Consistent marginals for the ladder with Ising legs and Heisenberg rungs in a field

Each cell n ∈ ℤ has two spins ½, with Pauli matrices (Xₙ, Yₙ, Zₙ) and (X′ₙ, Y′ₙ, Z′ₙ), and

H = Σₙ [XₙXₙ₊₁ + X′ₙX′ₙ₊₁ + 0.25 (XₙX′ₙ + YₙY′ₙ + ZₙZ′ₙ) − Zₙ − Z′ₙ].

Bound the ground-state energy per cell, e, by requiring a cluster's density matrix to look translation invariant.

Gaps and percentages come from the printed, rounded numbers, unless stated otherwise.

On the consecutive sites 1, 1′, 2, 2′, 3 (written 1…3), sharing each term equally among its copies gives

K = (1/2) (X₁X₂ + X₂X₃) + X′₁X′₂ + (1/8) (X₁X′₁ + X₂X′₂ + Y₁Y′₁ + Y₂Y′₂ + Z₁Z′₁ + Z₂Z′₂) − (1/3) (Z₁ + Z₂ + Z₃) − (1/2) (Z′₁ + Z′₂),

whose translates add up to H. The sectors of K begin at −2.7627 for even parity of the number of steps down from all spins up and −2.716 for odd. So e ≥ −2.7627 (bounds are verified and rounded outwards). Averaged over translations, the true state has the same reduced density matrix (marginal) on sites 1, 1′, 2 and on 2, 2′, 3, and minimizing ⟨K⟩ under that condition raises the bound to −2.7225. To see what matters, each row below requires one more operator to have the same mean on all its copies in the cluster. Each was picked for its gain and simplicity, from up to 13 tried at that step.

operator | copies' means in the previous optimal density matrix | e ≥ | part of the full gain so far | lost if only this row is dropped (from unrounded values)
Zₙ | 0.50, 0.39, 0.63 | −2.7378 | 62% | 26%
ZₙZ′ₙZₙ₊₁ | 0.252, 0.196 | −2.7347 | 70% | 0.6%
Y′ₙYₙ₊₁ | −0.056, −0.011 | −2.7337 | 72% | 15%
X′ₙXₙ₊₁ | 0.565, 0.609 | −2.7303 | 81% | 25%
Z′ₙZₙ₊₁ | 0.233, 0.265 | −2.7264 | 90% | 10%
ZₙY′ₙYₙ₊₁ | −0.101, −0.041 | −2.7236 | 97% | 0.1%
YₙY′ₙZₙ₊₁ | 0.049, 0.040 | −2.7233 | 98% | 0.8%

The multipliers of these conditions add terms that cancel between translates. Rounded, they give the certificate

K′ = 0.5 X₁X₂ + 0.5 X₂X₃ + X′₁X′₂ + 0.125 X₁X′₁ + 0.125 X₂X′₂ + 0.125 Y₁Y′₁ + 0.125 Y₂Y′₂ + 0.125 Z₁Z′₁ + 0.125 Z₂Z′₂ − 0.26 Z₁ − 0.52 Z₂ − 0.22 Z₃ − 0.5 Z′₁ − 0.5 Z′₂ − 0.02 Z₁Z′₁Z₂ + 0.02 Z₂Z′₂Z₃ − 0.26 Y′₁Y₂ + 0.26 Y′₂Y₃ − 0.28 X′₁X₂ + 0.28 X′₂X₃ − 0.18 Z′₁Z₂ + 0.18 Z′₂Z₃ − 0.02 Z₁Y′₁Y₂ + 0.02 Z₂Y′₂Y₃ + 0.06 Y₁Y′₁Z₂ − 0.06 Y₂Y′₂Z₃.

The sectors of K′ begin at −2.7239 for even parity and −2.721 for odd. So e ≥ −2.7239. The last row's −2.7233 uses the multipliers before rounding, and the full −2.7225 uses all the conditions, in separate certificates.

Matrix-product states of bond dimension χ give e ≤ −2.6763 (χ = 2) and −2.68169 (χ = 4 to 32). The best product state found has −2.65000, so the correlation energy is about 0.03169. The table's three lower bounds impose no condition, equal means for the terms of H, and equal marginals. The gap from the third to −2.68169 is given relative to the correlation energy.

best cluster tried of each length | states | no condition | terms of H | marginals | gap | time
1…2′ | 16 | −2.78501 | −2.78501 | −2.78501 | 326% | 0.03 s
1…3 | 32 | −2.7627 | −2.737 | −2.7225 | 129% | 0.04 s
1…3′ | 64 | −2.725 | −2.697 | −2.697 | 48% | 0.06 s
1…4 | 128 | −2.732 | −2.6914 | −2.6848 | 9.8% | 0.2 s
1…4′ | 256 | −2.713 | −2.6845 | −2.6843 | 8.2% | 0.9 s

Hence −2.6843 ≤ e ≤ −2.68169. The lower bound comes from the marginals on sites 1…4′, by a separate certificate that is not printed. On sites 1…4′, operators outside H close 7% of the gap left at −2.6845.

uncertified mean (a selection) | optimum on 5 spins | on 8 | trial state
XₙXₙ₊₁ | −0.805 | −0.823 | −0.827
X′ₙX′ₙ₊₁ | −0.803 | −0.823 | −0.827
XₙX′ₙ | −0.576 | −0.780 | −0.801
YₙY′ₙ | −0.018 | −0.097 | −0.101
ZₙZ′ₙ | 0.230 | 0.101 | 0.087
Zₙ | 0.482 | 0.423 | 0.412
Z′ₙ | 0.541 | 0.423 | 0.412
ZₙZ′ₙZₙ₊₁ | 0.234 | 0.075 | 0.053

The optimum has entropy 0.31 bits on sites 1…3 but 1.28 on 1, 1′, 2, a drop that no translation-invariant state can have. On 1…4′ the drop is 1.1 bits.

With coefficient g on O = Zₙ + Z′ₙ, equal marginals within sites 1…4 and freshly optimized trial states with χ ≤ 16 give:

g | e ≥ | e ≤ | product state | gap | ⟨O⟩ at the optimum | in the trial state
−0.25 | −2.30614 | −2.30575 | −2.27500 | 1.3% | 0.194 | 0.195
−0.5 | −2.379489 | −2.379404 | −2.350000 | 0.29% | 0.394 | 0.395
−1 | −2.6848 | −2.68169 | −2.65000 | 9.8% | 0.852 | 0.824
−1.5 | −3.275 | −3.219 | −3.150 | 81% | 1.477 | 1.359
−2 | −4.097 | −4.049 | −3.850 | 24% | 1.760 | 1.808